Weighted clusters for a compass-type model on the frustrated bilayer triangular lattice, K = (−1, −1, −1)

Spins 1/2 with Pauli matrices σ = (X, Y, Z) sit on the infinite frustrated bilayer triangular lattice. Its 2D cell has two sites (A1, A2), and A1(1,0) is A1 shifted by (1,0) cells. Each cell's 13 bonds form three symmetry classes:
class 1, K₁ = −1: x-bonds A1–A1(1,0), A1–A1(0,1), A1–A1(1,−1), A2–A2(1,0), A2–A2(0,1), A2–A2(1,−1) (in a layer, making separate nets)
class 2, K₂ = −1: x-bond A1–A2 (rungs, making dimers)
class 3, K₃ = −1: y-bonds A1–A2(1,0), A1–A2(−1,0), A1–A2(0,1), A1–A2(0,−1), A1–A2(1,−1), A1–A2(−1,1) (diagonals between the layers, making a connected net)
H = Σ K σᵞᵢσᵞⱼ counts each bond once. Here γ is the bond's own axis. Bound the ground-state energy per site, e.

Bounds are rounded outwards (lower ones down, upper ones up). Unless stated otherwise, gaps and percentages come from the printed numbers.

Let k₁, k₂, k₃ be the means of ⟨σᵞσᵞ⟩ over each class. Then e = −3k₁ − 0.5 k₂ − 3k₃. A site's half of its bonds splits by axis into anticommuting sums, with norms (3.5, 3) at A1. Their squares add, so e ≥ −√(3.5² + 3²) ≥ −4.6098.

Any state bounds e from above. These repeat a unit along the given cell vectors, perhaps with commuting or disjoint gates on top, so that interval arithmetic can evaluate them on the infinite lattice.
optimized unit | repeated by | e ≤
two unentangled spins | (1,0) (0,1) | −3.5 + 10⁻⁶
two spins with 13 commuting gates exp(−iθSᶻSᶻ), one a bond, in local axes | (1,0) (0,1) | −3.6085
one 16-site cluster | (3,−2) (1,2) | −3.5643
one 16-site cluster joined by four 4-site gates | (2,−2) (1,3) | −3.5891

For Anderson's cluster bound, spread one cell's total couplings, −6 for k₁, −1 for k₂ and −6 for k₃, over the matching terms in a cluster, to make an operator W. Averaged over its symmetry copies, ⟨W⟩ = 2e in the ground state, so e ≥ λ/2 for its lowest eigenvalue λ. The weights can be tuned, and other terms added with weights that cancel over equivalent places, since neither changes that average. These are six of 50 clusters tried with tuned weights, each the best trade-off of bound and simplicity in its size range, except III, picked as a weaker contrast:
I, a 5-site simplex: A1, A2, A1(1,0), A2(1,0), A2(0,1)
II, a 6-site simplex with one of its 18 neighbours: A1, A2, A1(1,0), A1(0,1), A2(1,0), A2(0,1), A1(−1,1)
III, A1 with seven of its 13 neighbours: A1, A2, A1(1,0), A1(−1,0), A1(0,1), A1(0,−1), A1(1,−1), A1(−1,1)
IV, a class-1 triangle with six of its 21 neighbours: A1, A1(1,0), A1(0,1), A2, A2(1,0), A2(0,1), A1(1,1), A1(1,−1), A1(−1,1)
V, a tetrahedron with seven of its 16 neighbours: A1, A2, A1(1,0), A2(1,0), A1(−1,0), A1(0,1), A1(1,−1), A2(0,1), A2(1,−1), A2(0,−1), A2(−1,1)
VI, a class-2 bond with its twelve neighbours: A1, A2, A1(1,0), A1(−1,0), A1(0,1), A1(0,−1), A2(1,0), A2(−1,0), A2(0,1), A2(0,−1), A1(1,−1), A1(−1,1), A2(1,−1), A2(−1,1)

The table has certified lower bounds on e, with the number of free weights in brackets. The gap is from a row's best bound to the best trial state's energy, relative to that energy's magnitude, 3.6085.
cluster | sites | bonds by class | equal weights | tuned weights | added pair terms | added four-site terms | gap | seconds
I | 5 | 4+2+4 | −4.0470 | −4.0172 (3) | −3.9764 (9) | −3.9764 (24) | 10% | 0.1
II | 7 | 8+3+8 | −3.8578 | −3.8370 (8) | −3.8190 (24) | not run | 5.8% | 0.4
III | 8 | 12+1+6 | −4.1898 | −4.0855 (1) | −4.0593 (3) | −4.0564 (6) | 12% | 0.7
IV | 9 | 12+3+12 | −3.8270 | −3.7585 (3) | −3.7515 (9) | −3.7342 (120) | 3.5% | 20
V | 11 | 15+4+17 | −3.7690 | −3.7066 (19) | −3.6842 (81) | not run | 2.1% | 42
VI | 14 | 24+7+24 | −3.7048 | −3.6618 (3) | −3.6544 (9) | not run | 1.3% | 13
On VI, tuned weights close 45% of the gap from −3.7048 and added pair terms 7.7%. The 7 sites of II beat the 8 of III by 0.2374.

Number the sites of VI from 1 to 14. Each row's terms share its weight evenly.
for | terms | equal weight | mean in a ground state of that W | tuned weight
k₁ | 1–3, 1–4, 1–5, 1–6, 1–11, 1–12, 2–7, 2–8, 2–9, 2–10, 2–13, 2–14 | −3 | 0.902 | −7.1
k₁ | 3–5, 3–11, 4–6, 4–12, 5–12, 6–11, 7–9, 7–13, 8–10, 8–14, 9–14, 10–13 | −3 | 0.912 | 1.1
k₂ | 1–2 | −1/7 | 0.892 | −1
k₂ | 3–7, 4–8, 5–9, 6–10, 11–13, 12–14 | −6/7 | 0.912 | 0
k₃ | 1–7, 1–8, 1–9, 1–10, 1–13, 1–14, 2–3, 2–4, 2–5, 2–6, 2–11, 2–12 | −3 | 0.159 | −5.3
k₃ | 3–9, 3–13, 4–10, 4–14, 5–7, 5–14, 6–8, 6–13, 7–11, 8–12, 9–12, 10–11 | −3 | 0.194 | −0.7
Equal weights let k₃ be 0.159 on 1–7 but 0.194 on the equivalent 3–9. Tuning gives these two terms the weights −0.44 and −0.058, and both means become 0.169 in a mixture of the tuned W's lowest states. With these rounded weights, interval Cholesky factorization proves W ≥ −7.3236, so e ≥ −3.6618.

That optimum still tells apart operators that the lattice makes equivalent. Added terms equalize the sets (a), (b) and (c) in turn, each the best of up to four tried, using three of the six further free weights.
set | added terms | mean just before its turn | weight
(a) | Y₁Y₃, Y₁Y₅, Y₁Y₁₁, Y₂Y₇, Y₂Y₉, Y₂Y₁₃, Y₁Y₄, Y₁Y₆, Y₂Y₈, Y₂Y₁₀, Y₁Y₁₂, Y₂Y₁₄ | 0.099 | −1.1
(a) | Y₄Y₆, Y₄Y₁₂, Y₃Y₅, Y₆Y₁₁, Y₈Y₁₀, Y₈Y₁₄, Y₇Y₉, Y₁₀Y₁₃, Y₃Y₁₁, Y₅Y₁₂, Y₇Y₁₃, Y₉Y₁₄ | 0.136 | 1.1
(b) | X₁X₇, X₁X₈, X₁X₉, X₁X₁₀, X₁X₁₃, X₁X₁₄, X₂X₃, X₂X₄, X₂X₅, X₂X₆, X₂X₁₁, X₂X₁₂ | 0.913 | −1.3
(b) | X₃X₉, X₃X₁₃, X₄X₁₀, X₄X₁₄, X₅X₇, X₅X₁₄, X₆X₈, X₆X₁₃, X₇X₁₁, X₁₀X₁₁, X₈X₁₂, X₉X₁₂ | 0.918 | 1.3
(c) | Z₁Z₃, Z₁Z₅, Z₁Z₁₁, Z₂Z₇, Z₂Z₉, Z₂Z₁₃, Z₁Z₄, Z₁Z₆, Z₂Z₈, Z₂Z₁₀, Z₁Z₁₂, Z₂Z₁₄ | −0.022 | −0.8
(c) | Z₄Z₆, Z₄Z₁₂, Z₃Z₅, Z₆Z₁₁, Z₈Z₁₀, Z₈Z₁₄, Z₇Z₉, Z₁₀Z₁₃, Z₃Z₁₁, Z₅Z₁₂, Z₇Z₁₃, Z₉Z₁₄ | −0.018 | 0.8
The six earlier weights are now −6.8, 0.8, −1.3, 0.3, −5.5, −0.5. With this rounding, W ≥ −7.3113, so e ≥ −3.6557, a gain of 0.0061. With unrounded weights, the three steps bring 64%, 24% and 12% of the gain. The table's −3.6544 comes from a separate certificate, with all nine free weights tuned to seven decimals.

The best lower bound is the table's entry for VI with added pair terms, whose certificate isn't printed. So −3.6544 ≤ e ≤ −3.6085, which is 0.1085 to 0.1544 below the unentangled state's −3.5. Diagonalizing 16 sites with periods (3,−2) (1,2) gives an uncertified −3.6352.
uncertified mean | optimum of cluster VI | best trial state | difference × coefficient in e
k₁ | 0.9109 | 0.9681 | −0.1716
k₂ | 0.9101 | 0.9680 | −0.0290
k₃ | 0.1556 | 0.0733 | 0.2469
The last column adds up to 0.0463, which differs from cluster VI's gap of 0.0459 as its optimum's means are only approximate.

Retuning cluster V, without added terms, at other values of K₂ gives these bounds, beside its uncertified means:
K₂ | e ≥ | k₁ | k₂ | k₃
−1.75 | −4.0468 | 0.93 | 0.93 | 0.15
−1.5 | −3.9315 | 0.92 | 0.92 | 0.16
−1.25 | −3.8178 | 0.90 | 0.90 | 0.18
−0.75 | −3.5992 | 0.84 | 0.84 | 0.25
−0.5 | −3.4991 | 0.78 | 0.75 | 0.32
0 | −3.3753 | 0.51 | 0.0002 | 0.62
Used as a trial state at another K₂, the original ground state has energy e + (0.5 k₂)(K₂ + 1), which can't be below that row's bound. Since e ≤ −3.6085, K₂ = 0 gives k₂ ≥ (−3.3753 + 3.6085)/0.5 ≥ 0.466.